Ranking seven arrangements of Li₂H⁵⁺ at R = 2 bohr

Two electrons move in the continuum around fixed charges Z = 3, 3 and 1. In atomic units Ĥ is the sum of h = −∇²/2 − ΣZ/r for each electron and the Coulomb energies among the electrons and among the centres. With R = 2, the shapes are:
(a) Li(1), H and Li(2) lie on a line in that order, with spacing R (D∞h)
(b) Li(1), Li(2) and H lie on a line in that order, with spacing R (C∞v)
(c) Li(1) and Li(2) are each a distance R from H, at an angle of 90° (C2v, in the yz plane)
(d) Li(1) and H are each a distance R from Li(2), at an angle of 90° (Cs)
(e) Li(1) and Li(2) are each a distance R from H, at an angle of 120° (C2v, in the yz plane)
(f) Li(1) and H are each a distance R from Li(2), at an angle of 120° (Cs)
(g) Li(1), Li(2) and H form an equilateral triangle of side R (C2v, in the yz plane)
How are their lowest singlets and triplets ordered?

Bounds are rounded outwards (lower ones down, upper ones up). Widths come from the printed bounds.

Each shape's own Coulomb energy, and certified bounds on its lowest one-electron levels, are:

shape | centres' energy | lower bounds on the levels of h
(a) | 2·3/2 + 9/4 = 5.25 | 1σg −5.759, 1σu −5.757, 2σg −3.297
(b) | 3/2 + 9/2 + 3/4 = 6.75 | 1σ −6.538, 2σ −6.236, 3σ −3.195
(c) | 2·3/2 + 9/2.828 ≈ 6.182 | 1a₁ −6.091, 1b₂ −6.063, 2a₁ −3.501
(d) | 3/2 + 9/2 + 3/2.828 ≈ 7.061 | 1a′ −6.567, 2a′ −6.329, 3a′ −3.380
(e) | 2·3/2 + 9/3.464 ≈ 5.598 | 1a₁ −5.879, 1b₂ −5.872, 2a₁ −3.384
(f) | 3/2 + 9/2 + 3/3.464 ≈ 6.866 | 1a′ −6.560, 2a′ −6.285, 3a′ −3.214
(g) | 2·3/2 + 9/2 = 7.5 | 1a₁ −6.623, 1b₂ −6.419, 2a₁ −3.631

The electrons' repulsion is positive, so filling those levels gives a lower bound, called bare. Bazley's bound restores part of the repulsion, by the Cauchy–Schwarz inequality 1/r₁₂ ≥ (Q r₁₂ Q)⁻¹ on a set Q of orbital pairs. Correlated Gaussians give the upper bound. If that lies below Bazley's bound ρ on the next level of the same symmetry (or a later one, if several are treated together), their residual, weighted by the inverse kinetic energy, gives a third lower bound (Temple and Lehmann). The lowest singlet has no node and so is totally symmetric, while for other spins the lower bounds are taken over every symmetry and Gaussians are tried in the likeliest. The leading configurations' weights are uncertified. Energies below include the centres' own, unrounded. Each enclosure's width is divided by the difference between the table's highest and lowest upper bounds, and braces group overlapping enclosures.

singlet | lowest found | bare | Bazley | best enclosure | width
(a) | ¹Σg⁺ (1σg)² 50% | −6.268 | −6.013 | [−6.00904210, −6.00903611] | 0.00063%
(b) | ¹Σ⁺ 1σ 2σ 57% | −6.326 | −5.546 | [−5.5355889, −5.5355351] | 0.0056%
(c) | ¹A₁ (1a₁)² 52% | −6.001 | −5.613 | [−5.5997053, −5.5996819] | 0.0024%
(d) | ¹A′ (1a′)² 48% | −6.074 | −5.356 | [−5.3372199, −5.3371261] | 0.0098%
(e) | ¹A₁ (1a₁)² 50% | −6.160 | −5.860 | [−5.8556666, −5.8556546] | 0.0013%
(f) | ¹A′ 1a′ 2a′ 49% | −6.254 | −5.499 | [−5.4620821, −5.4619978] | 0.0088%
(g) | ¹A₁ (1a₁)² 66% | −5.746 | −5.063 | [−5.052465, −5.052443] | 0.0023%

So (a) < (e) < (c) < (b) < (f) < (d) < (g), with (a) the lowest of these by at least 0.15336951. Of 21 comparisons with the upper bounds, the bare bounds settle 3, Bazley's 21 and the best 21. Without the centres' energy the order is (g) < (d) < (f) < (b) < (c) < (e) < (a).

triplet | lowest found | bare | Bazley | best enclosure | width
(a) | ³Σu⁺ 1σg 1σu over 99% | −6.266 | −6.013 | [−6.00903342, −6.00903067] | 0.00028%
(b) | ³Σ⁺ 1σ 2σ over 99% | −6.024 | −5.512 | [−5.50518697, −5.50517952] | 0.00075%
(c) | ³B₂ 1a₁ 1b₂ over 99% | −5.973 | −5.613 | [−5.59894387, −5.59893639] | 0.00075%
(d) | ³A′ 1a′ 2a′ over 99% | −5.836 | −5.321 | [−5.3044750, −5.3044565] | 0.0019%
(e) | ³B₂ 1a₁ 1b₂ over 99% | −6.153 | −5.860 | [−5.85561620, −5.85561094] | 0.00053%
(f) | ³A′ 1a′ 2a′ over 99% | −5.979 | −5.465 | [−5.4307128, −5.4307004] | 0.0013%
(g) | ³B₂ 1a₁ 1b₂ over 99% | −5.542 | −5.024 | [−5.0172505, −5.0172381] | 0.0013%

So (a) < (e) < (c) < (b) < (f) < (d) < (g), with (a) the lowest of these by at least 0.15341447. Of 21 comparisons with the upper bounds, the bare bounds settle 7, Bazley's 21 and the best 21. Without the centres' energy the order is (g) < (d) < (f) < (b) < (c) < (e) < (a).